Two-orbital bosons with pair exchange on the Kekulé honeycomb lattice at filling 2

Each site of the infinite Kekulé honeycomb lattice (disjoint hexagons, joined by link bonds) holds any number of bosons a and b, with n = n_a + n_b. A site has 2 hexagon bonds and 1 link bond.
H = −Σ_hexagon K_ij − ½ Σ_link K_ij + Σ u_i, with K_ij = a_i†a_j + b_i†b_j + h.c. and u = 12n(n − 1) − 4(a†² + b†²)(a² + b²).
Bound e, the lowest energy per site at mean density ⟨n⟩ = 2.

Bounds and percentage ranges are rounded outwards (lower ends down, upper ends up). Gaps and other percentages come from the printed numbers.

Anderson's bound writes H as a sum of overlapping cluster Hamiltonians h, each at least its lowest level. A chemical potential handles the density: replacing u by v = u − 10n shifts e by −20. Each h conserves N = Σ n, so small N can be diagonalized (levels at or near the minimum are rounded down, to certified floors). For the tail of large N, h is bounded by a sum of one-site floors, since ±K_ij ≤ n_i + n_j, and (a†² + b†²)(a² + b²) ≤ n² gives u ≥ −12n + 8n².
A hexagon bond has h = −K₁₂ + 0.4(v₁ + v₂). For N = 0…4 the lowest levels are 0, −5, −8.961, −10.236, −10.4034. For whole n the floor is 3.2n² − 9.8n ≥ 5n − 16.8 on each end, so h ≥ 5N − 33.6, which is at least −8.6 from N = 5 on.
A link bond has 1/2 times the h of a hexagon bond.
So e ≥ 20 − 10.4034 + 1/2 × (−5.2017) ≥ 6.995.

Trial states bound e from above. The best Gutzwiller product of one-site states that was found has n = 2. On-site energy 8 and hopping 0 give, allowing 0.001 for rounding errors, e ≤ 8.001. Products of clusters of 2 sites, holding 1/2 of the hexagon bonds, give 7.835. Those of 3 sites, holding 2/3 of the hexagon bonds, give 7.779. A pair gas starts from n = 2 everywhere, each site in its lowest state, with energy 8. Exciting a bond to the normalized first-order correction to its two sites costs Δ = 24, with matrix element τ = 2√2 and √2 on hexagon and link bonds. Let ψ be the square root of a distribution that excites disjoint bonds with weight y² each, y = 0.11 and 0.056. As ψ ≥ 0 and no off-diagonal element of H is positive, other hops can be dropped, and a bond that is excited with probability w adds at most w(Δ − 2τ/y). The monomer–dimer recursion gives w ≥ 0.01160 and 0.002982. With 1 and 1/2 bonds per site that adds at most −0.357, so e ≤ 7.643.

In the table, a cluster's bonds first have equal weights within a class, each with its share of its ends. Then each u, n and bond gets its own weight. The chemical potential is optimized for every entry. Sectors up to the listed N (lower for a row's smaller clusters) are certified one by one, on symmetric states, which hold the lowest level by Perron–Frobenius. A star is all the bonds at one site. An asterisk means that the tail's floor is reached, so a higher N could do better. Gaps from the reweighted bounds to 7.643 are relative to T = 0.672, the size of the retained hopping energy in the pair gas.
clusters | sites | N ≤ | states in the largest sector | e ≥ (equal) | e ≥ (reweighted) | gap | seconds
bonds | 2, 2 | 18 | 670 | 6.995 | 6.995 | 96% | 1
pairs of adjacent bonds of one class + link bonds | 3, 2 | 9 | 1036 | 7.243 | 7.325 | 47% | 0.6
stars | 4 | 18 | 245608 | 7.445 | 7.551* | 14% | 320

For the stars, leaving the weights of n or of u unoptimized gives 7.476 or 7.445. With all weights free, also making equivalent sites agree on every P(n) up to n = 5 gives 7.552. Thus 7.552 ≤ e ≤ 7.643, and the Gutzwiller bound is too high by 53% to 67% of T.

With the hopping scaled by s, using reweighted pairs of adjacent bonds of one class + link bonds:
s | e ≥ | Gutzwiller e ≤
1/4 | 7.960 | 8.001
1/2 | 7.838 | 8.001
3/4 | 7.627 | 8.001
5/4 | 6.930 | 8.001
3/2 | 6.445 | 8.001
2 | 5.225 | 7.711
As e is concave in s, the true hopping energy at s = 1 is at least (6.445 − 7.643)/0.5 = −2.396 and at most (7.643 − 7.96)/0.75 < −0.422.